Casimir bounds for a Heisenberg magnet on a hexagon

Site i has spin sᵢ and spin vector Sᵢ (ħ = 1). Enclose the lowest eigenvalue E₀ of
  (a) H = S₁·S₂ + 5S₁·S₆ + 5S₂·S₃ + S₃·S₄ + 5S₄·S₅ + S₅·S₆, with all spins 1/2
  (b) H = S₁·S₂ + S₁·S₆ + S₂·S₃ + S₃·S₄ + S₄·S₅ + S₅·S₆, with all spins 2
  (c) H = S₁·S₂ + S₁·S₆ + S₂·S₃ + S₃·S₄ + S₄·S₅ + S₅·S₆, with all spins 5/2

(a) Giving each term its own lowest eigenvalue, E₀ ≥ −27/2. Larger blocks can do better, and the addition of angular momenta solves some of them.

If the spins of two groups of sites add up to p ≥ q, the scalar product of their spin vectors is at least −q(p + 1). Allowing stars (a site with some of its neighbours), write H as the sum of the left sides in
  4S₁·S₆ ≥ −4·(1/2)·(3/2) = −3
  3S₂·S₃ ≥ −3·(1/2)·(3/2) = −9/4
  5S₄·S₅ ≥ −5·(1/2)·(3/2) = −15/4
  S₂·(S₁ + S₃) ≥ −(1/2)·2 = −1
  S₃·(S₂ + S₄) ≥ −1
  S₆·(S₁ + S₅) ≥ −1
The shared terms add up: 4 + 1 = 5 for S₁·S₆; 3 + 1 + 1 = 5 for S₂·S₃. So E₀ ≥ −12.

For an upper bound, take the state with
  the singlets S₁·S₆ = S₂·S₃ = S₄·S₅ = −3/4
A bond between separate factors of the state gives ⟨Sᵢᶻ⟩⟨Sⱼᶻ⟩. This gives ⟨H⟩ = 5·(−3/4) + 5·(−3/4) + 5·(−3/4) = −45/4 = −11.25.

Hence −12 ≤ E₀ ≤ −11.25, a gap of 6.7% of the trial energy's depth below the spectrum's mean (at 0). Numerically (uncertified) E₀ ≈ −11.3128, so the lower bound has 92% of the slack.

(b) Term by term, E₀ ≥ −36.

Allowing stars, write H as the sum of the left sides in
  S₂·(S₁ + S₃) ≥ −2·5 = −10
  S₄·(S₃ + S₅) ≥ −10
  S₆·(S₁ + S₅) ≥ −10
So E₀ ≥ −30.

For an upper bound, take the state with
  S₁ + S₃ + S₅ (spin 6) and S₂ + S₄ + S₆ (spin 6) coupled to spin 0, with scalar product −42
In a group of sites at its largest spin p, Sᵢ acts as sᵢ/p times the group's spin, and an inner bond gives sᵢsⱼ. This gives ⟨H⟩ = −14/3 − 14/3 − 14/3 − 14/3 − 14/3 − 14/3 = −28.

Hence −30 ≤ E₀ ≤ −28, a gap of 7.1% of the trial energy's depth below the spectrum's mean (at 0). Numerically E₀ ≈ −29.1647, so the upper bound has 58% of the slack.

(c) Term by term, E₀ ≥ −105/2.

Allowing stars, write H as the sum of the left sides in
  S₂·(S₁ + S₃) ≥ −(5/2)·6 = −15
  S₄·(S₃ + S₅) ≥ −15
  S₆·(S₁ + S₅) ≥ −15
So E₀ ≥ −45.

For an upper bound, take the state with
  S₂ + S₄ + S₆ (spin 15/2) and S₁ + S₃ + S₅ (spin 15/2) coupled to spin 0, with scalar product −255/4
This gives ⟨H⟩ = −85/12 − 85/12 − 85/12 − 85/12 − 85/12 − 85/12 = −85/2 = −42.5.

Hence −45 ≤ E₀ ≤ −42.5, a gap of 5.9% of the trial energy's depth below the spectrum's mean (at 0).